The π–π dispersion coefficient between cyclopropenone and vinylene carbonate

Cyclopropenone, C₃H₂O, is the planar ring C(O)–CH–CH, numbered 1 to 3 in that order, with O4 on C1. The ring atoms lie on a circle in the yz plane, with z pointing from its centre to C1 and numbers increasing from +z towards +y, and outside bonds are radial. Its bonds, and their symmetric copies, are C1–C2 = 1.44, C2–C3 = 1.35, C1–O4 = 1.20 and C–H = 1.09 Å. It is described by 4 π electrons (24 more are frozen) in 4 orbitals: π₁² π₂² of Hartree–Fock (RHF) in cc-pVDZ, and the 2 virtual π combinations closest to the STO-3G space.

Vinylene carbonate, C₃H₂O₃, is the planar ring O–C(O)–O–CH–CH, numbered 1 to 5 in that order, with O6 on C2. The ring atoms lie on a circle in the yz plane, with z pointing from its centre to C2 and numbers increasing from +z towards +y, and outside bonds are radial. Its bonds, and their symmetric copies, are O1–C2 = 1.37, O3–C4 = 1.36, C4–C5 = 1.35, C2–O6 = 1.19 and C–H = 1.09 Å. It is described by 8 π electrons (36 more are frozen) in 6 orbitals: π₁² π₂² π₃² π₄² of Hartree–Fock (RHF) in cc-pVDZ, and the 2 virtual π combinations closest to the STO-3G space.

Each is in the lowest totally symmetric singlet state of its Coulomb Hamiltonian, whose rounded integrals define a finite-basis problem. Let s and ω be the squared transition dipoles along an axis i and the excitation energies of cyclopropenone, s′ and ω′ those of vinylene carbonate along j, and X_ij = Σss′/(ω + ω′). Bound the dispersion energy −C₆/R⁶ in atomic units from moments of the two spectra. Bounds are rounded outwards. Widths are taken from the printed bounds; other table entries, intermediate steps and diagnostics use unrounded values.

As exceptions, the intervals for C₆, the geometric mean and Tang's rule come from other printed intervals.

In each energy, 1/(ω + ω′) has derivatives of alternating sign. So Gauss's rule from k Lanczos steps (a₁ is the mean ω, b₁ its spread) bounds X from below, and Radau's, with one more line at the gap Δ, from above. The ground states and gaps come from untimed diagonalizations, and are then verified. Each row gives a spectrum's main excitation, its moments, and both rules as strengths at energies (π orbitals give no dipole along x):
spectrum | largest part | Δ | Σs | a₁ | b₁ | Radau, k = 1 | a₂ | Gauss, k = 2
cyclopropenone, z | 92% π₂ → π₄ | 0.448 | 3.041 | 0.4611 | 0.0772 | 2.956 at 0.4480, 0.085 at 0.9169 | 1.031 | 2.988 at 0.4508, 0.053 at 1.0413
cyclopropenone, y | 63% π₂ → π₃ | 0.371 | 1.907 | 0.5011 | 0.0891 | 0.609 at 0.3710, 1.298 at 0.5621 | 0.7006 | 1.665 at 0.4671, 0.242 at 0.7346
vinylene carbonate, z | 35% π₃ → π₆ | 0.395 | 2.937 | 0.4695 | 0.0871 | 1.695 at 0.3950, 1.242 at 0.5712 | 0.7530 | 2.720 at 0.4449, 0.217 at 0.7777
vinylene carbonate, y | 66% π₄ → π₅ | 0.410 | 2.699 | 0.5058 | 0.0827 | 1.153 at 0.4100, 1.547 at 0.5773 | 0.6870 | 2.346 at 0.4737, 0.353 at 0.7191

The gaps alone give X_zz ≤ 3.041×2.937/(0.448 + 0.395) ≈ 10.6, and the means give X_zz ≥ 3.041×2.937/(0.4611 + 0.4695) ≈ 9.59. The two-line Radau spectra give X_zz ≤ 2.956×1.695/0.8430 + 2.956×1.242/1.0192 + 0.085×1.695/1.3119 + 0.085×1.242/1.4881 ≈ 9.73, and the Gauss ones X_zz ≥ 2.988×2.720/0.8957 + 2.988×0.217/1.2285 + 0.053×2.720/1.4862 + 0.053×0.217/1.8190 ≈ 9.70. Averaged over orientations, C₆ = ⅔(X_zz + X_zy + X_yz + X_yy).
k | Lanczos ms | X_zz | X_zy | X_yz | X_yy | C₆ | width/middle
1 | 0.7 | [9.59, 9.73] | [8.48, 8.60] | [5.77, 5.88] | [5.112, 5.194] | [19.30, 19.61] | 1.6%
2 | 1 | [9.7053, 9.7128] | [8.5775, 8.5829] | [5.8496, 5.8556] | [5.1769, 5.1815] | [19.539, 19.556] | 0.087%
3 | 1 | [9.71192, 9.71229] | [8.58209, 8.58239] | [5.85516, 5.85538] | [5.18099, 5.18116] | [19.5534, 19.5542] | 0.0041%

From k = 2, taking only cyclopropenone to k = 3 closes 29% of the unrounded width, and taking only vinylene carbonate there closes 66%.

At a fixed orientation, the pair of axes along the separation (listed first) counts four times and each transverse pair once. For example:
axes of cyclopropenone | parallel axes of vinylene carbonate | C₆ | k = 3
x, y, z | x, y, z | X_yy + X_zz | [14.8929, 14.8935]
x, y, z | x, z, y | X_yz + X_zy | [14.4372, 14.4378]
x, y, z | z, x, y | X_zy | [8.58209, 8.58239]
x, y, z | y, x, z | X_zz | [9.71192, 9.71229]
z, x, y | x, y, z | X_yz | [5.85516, 5.85538]
z, x, y | x, z, y | X_yy | [5.18099, 5.18116]
z, x, y | z, x, y | X_yy + 4X_zz | [44.0286, 44.0304]

With up to 14 steps, the like pairs' coefficients are C in [17.333, 17.334] (cyclopropenone) and C′ in [22.061, 22.062] (vinylene carbonate). Their geometric mean, [19.554, 19.556], is an upper bound by Cauchy–Schwarz. With the mean polarizabilities α in [7.0638, 7.0639] and α′ in [7.9268, 7.9269], Tang's rule 2CC′/(Cα′/α + C′α/α′) gives [19.554, 19.556], which overlaps the enclosure.